Frustrating spins 1 on a 7-site fragment of the triangular lattice

All 7 sites have spin s = 1. H = Σ J Sᵢ·Sⱼ over 7 bonds:
J = 2 on 3–4, 5–6
J = 1 on 1–3, 2–6, 4–7, 5–7
J = x on 4–5
As x rises from 0, bound the first point x* at which the ground state's total spin changes.

Bounds are rounded outwards (lower ones down, upper ones up), and the intercepts and slopes of the states' lines are rounded up. Percentages come from the printed bounds.

Write H = A + xB. For x ≤ 0, Lieb–Mattis applies to the sublattices {1,2,4,5} and {3,6,7}, of spins 4×1 = 4 and 3×1 = 3, so S = 1. Let E be the lowest energy with S = 1, and F that of the other 7 sectors. Certified diagonalization (<0.1 s) gives, at x = 0:
S | multiplets | energy ≥ | slope ⟨B⟩ ≤
0 | 36 | −11.257 | 0.423
1 | 91 | −11.530 | 0.643
2 | 105 | −10.588 | 0.571
3 | 84 | −9.075 | 0.330
4 | 49 | −6.051 | 0.731
The 3 sectors left out have energy ≥ −2.532.

Split B into solvable pieces:
  S₄·S₅ ≥ −1×(1 + 1) = −2
So B ≥ −2. By Weyl, F ≥ −11.257 − 2x while E's state at x = 0 gives E ≤ −11.529 + 0.643x, so x* ≥ 0.272/2.643 ≥ 0.102.

E and F are concave, so they lie above their chords and below their states' lines ⟨A⟩ + x⟨B⟩. The spin holds while one of E's lines is under F's chords, and has changed once one of F's lines is under E's chords. A coarse scan first finds the spin changed at x = 1, so start there.
x = 1: E ≥ −11.062 with line −11.278 + 0.218x, and F ≥ −11.164 (S = 0) with line −10.84 − 0.322x.
  −11.529 + 0.643x minus F's chord is −0.272 at 0 and 0.278 at 1, so x* ≥ 1×0.272/0.55 ≥ 0.49.
  −10.84 − 0.322x minus E's chord is 0.69 at 0 and −0.1 at 1, so x* ≤ 1×0.69/0.79 ≤ 0.88.
x = 0.7: E ≥ −11.156 with line −11.433 + 0.397x, and F ≥ −11.109 (S = 0) with line −11.075 − 0.046x.
  [0, 0.7] is safe: at worst, at 0.7, −11.155 < −11.109.
  −11.433 + 0.397x minus F's chord is −0.0461 at 0.7 and 0.128 at 1, so x* ≥ 0.7 + 0.3×0.0461/0.1741 ≥ 0.779.
  −11.075 − 0.046x minus E's chord is 0.0488 at 0.7 and −0.059 at 1, so x* ≤ 0.7 + 0.3×0.0488/0.1078 ≤ 0.836.
x = 0.85: E ≥ −11.103 with line −11.37 + 0.317x, and F ≥ −11.126 (S = 0) with line −10.97 − 0.181x.
  −11.37 + 0.317x minus F's chord is −0.0391 at 0.7 and 0.02545 at 0.85, so x* ≥ 0.7 + 0.15×0.0391/0.06455 ≥ 0.790.
  −10.97 − 0.181x minus E's chord is 0.0593 at 0.7 and −0.02085 at 0.85, so x* ≤ 0.7 + 0.15×0.0593/0.08015 ≤ 0.811.
x = 0.8: E ≥ −11.1188 with line −11.3944 + 0.3448x, and F ≥ −11.1175 (S = 0) with line −11.0087 − 0.1358x.
  [0.7, 0.8] is safe: at worst, at 0.8, −11.1185 < −11.1175.
  −11.3944 + 0.3448x minus F's chord is −0.00106 at 0.8 and 0.02468 at 0.85, so x* ≥ 0.8 + 0.05×0.00106/0.02574 ≥ 0.8020.
  −11.0087 − 0.1358x minus E's chord is 0.00146 at 0.8 and −0.02113 at 0.85, so x* ≤ 0.8 + 0.05×0.00146/0.02259 ≤ 0.8033.

So 0.8020 ≤ x* ≤ 0.8033. The width is 0.16% of the lower end, and Weyl's bound reached 13% of that end. To first order in x, S = 0 would cross at (−11.257 + 11.53)/(0.643 − 0.423) ≈ 1.24. Classical spins start to cant near 0.500. Further diagonalization finds a ground state with S = 0 at x = 0.805, 1, 1.5 and 2; S = 1 at x = 3, 5 and 10.